One electron on the bare nuclei of C₃H₉OP (SMILES OCCCP)

The 14 nuclei of C₃H₉OP are fixed by this idealized Z-matrix, in bohr and degrees:
O1
C2 O1 2.7
C3 C2 2.9 O1 110
C4 C3 2.9 C2 112 O1 −65
P5 C4 3.5 C3 112 C2 −175
H6 O1 1.85 C2 107 C3 180
H7 C2 2.05 O1 109 H6 60
H8 C2 2.05 O1 108 H6 −60
H9 C3 2.05 C2 109 O1 175
H10 C3 2.05 C2 109 O1 60
H11 C4 2.05 C3 111 C2 60
H12 C4 2.05 C3 110 C2 −55
H13 P5 2.65 C4 97 C3 −50
H14 P5 2.65 C4 98 C3 45
One nonrelativistic electron in ℝ³ has H = −½Δ − Σ Zᵢ/rᵢ in atomic units. We enclose the deepest levels of this ion, C₃H₉OP⁴⁹⁺.

Bounds are rounded outwards (lower ones down, upper ones up). Percentages come from the printed numbers.

Near a nucleus Z, the other 13 attract by Φ + U₁ + U₂ + …, where the multipole Uₗ has the angular mean square (Mₗrˡ)²/(2l+1), so M₁ is the field. Its 1s level should be near e = −Z²/2 − Φ. Distances are shown rounded, but all sums use them unrounded.
O1: Φ = 6/2.7 + 6/4.59 + 6/5.66 + 15/8.93 + 1/1.85 + 1/3.89 + 1/3.86 + 1/6.34 + 1/5.04 + 1/5.09 + 1/6.28 + 1/8.91 + 1/9.73 ≈ 8.253, so e ≈ −40.253. The fields, 0.82 from C2, 0.29 from H6, 0.28 from C3, 0.19 from P5 and 9 more, combine to M₁ = 1.39; M₂ = 0.377 and M₃ = 0.163.
P5: Φ = 8/8.93 + 6/7.95 + 6/5.32 + 6/3.5 + 1/10.7 + 1/8.41 + 1/9.39 + 1/5.53 + 1/5.77 + 1/4.65 + 1/4.57 + 2×1/2.65 ≈ 6.355, so e ≈ −118.855. The fields, 0.49 from C4, 0.21 from C3, 0.14 from H13, 0.14 from H14 and 9 more, combine to M₁ = 1.05; M₂ = 0.156 and M₃ = 0.060.

Cutting space into disjoint balls and their exterior, with Neumann conditions, lowers every level. For a nucleus alone in a ball of radius d, the slopes of hydrogen's regular s and p solutions at Zd give floors, in units of Z²: P (d = 1) has its first two levels above −0.501×225 and −0.126×225; O (d = 1) has its first two levels above −0.501×64 and −0.159×64; C (d = 0.7) has no level under −0.522×36; H (d = 0.6) has no level under −2.557. In P5's ball the others attract by at most Σ Z/(distance − 1) ≈ 8/7.93 + 6/6.95 + 6/4.32 + 6/2.5 + 1/9.68 + 1/7.41 + 1/8.39 + 1/4.53 + 1/4.77 + 1/3.65 + 1/3.57 + 2×1/1.65, which rounds up to 8.3. The exterior's potential is harmonic, so it is lowest on some ball's surface. For each ball, here are that attraction, the floors under its first two levels, and the floor under the potential on its surface.
ball | others | first | second | surface
O1 | 11.4 | −43.5 | −21.6 | −19.4
C2 | 13.4 | −32.2 | – | −22.0
C3 | 14.1 | −32.9 | – | −22.7
C4 | 14.3 | −33.1 | – | −22.9
P5 | 8.3 | −121.1 | −36.7 | −23.3
H11 (the worst H) | 14.4 | −17.0 | – | −16.1
So at most 2 levels lie under ρ = −36.7, set by P5's second level, and the ground energy is at least −121.1, against −1250 for the united atom. The balls tried give no ρ a full hartree above the 1s levels of C, so those aren't enclosed.

With that count, Temple's lower bound lies about σ²/(−36.7 − e) under the energy of a trial function with variance σ². A plain 1s has σ² ≈ M₁²/Z² + 9M₂²/2Z⁴ + 45M₃²/Z⁶. The factor 1 + Σ Uₗ(1/(lZ²) + r/((l+1)Z)), over l ≤ L, cancels those multipoles and gains about 9M₁²/4Z⁴ + 15M₂²/2Z⁶ + 525M₃²/8Z⁸.
O1: σ² ≈ 1.39²/64 + 0.377²/910 + 0.163²/5825 ≈ 0.030, and with every remainder bounded it is at most 0.031, costing 0.031/3.55 = 0.0087. Polarizing gains 0.0011 + 4.1×10⁻⁶ + 1.0×10⁻⁷, and leaves σ² ≤ 0.00022, 1.6×10⁻⁵, 9.5×10⁻⁶ for L = 1, 2, 3.
P5: σ² ≈ 1.05²/225 + 0.156²/11250 + 0.060²/253125 ≈ 0.0049, and with every remainder bounded it is at most 0.0050, costing 0.0050/82.2 = 6.1×10⁻⁵. Polarizing gains 4.9×10⁻⁵ + 1.6×10⁻⁸ + 9.2×10⁻¹¹, and leaves σ² ≤ 2.5×10⁻⁶, 3.3×10⁻⁸, 1.8×10⁻⁸ for L = 1, 2, 3.

Lehmann's method treats the 2 functions together: if (H−λ)(H−ρ) is negative on the span of m of them, m levels lie between λ and ρ. Terms between sites are bounded by Cauchy–Schwarz. This and Ritz's upper bounds take 0.2 s of interval arithmetic. The table has each level's enclosure without polarization, its widths before rounding as L grows, and the best enclosure.
level | near | L=0 | widths at L=1, 2, 3 | best | width/Φ
1 | P5 | [−118.854753, −118.854691] | 3×10⁻⁸, 4×10⁻¹⁰, 2×10⁻¹⁰ | [−118.854740956, −118.854740955] | 2×10⁻⁸%
2 | O1 | [−40.2613, −40.2527] | 6×10⁻⁵, 4×10⁻⁶, 2×10⁻⁶ | [−40.253816, −40.253813] | 4×10⁻⁵%

To more digits O1's e is in [−40.2527503, −40.2527502], so level 2 lies between 0.00106 and 0.00107 below it. The balls' −121.1 was 1.9% too low.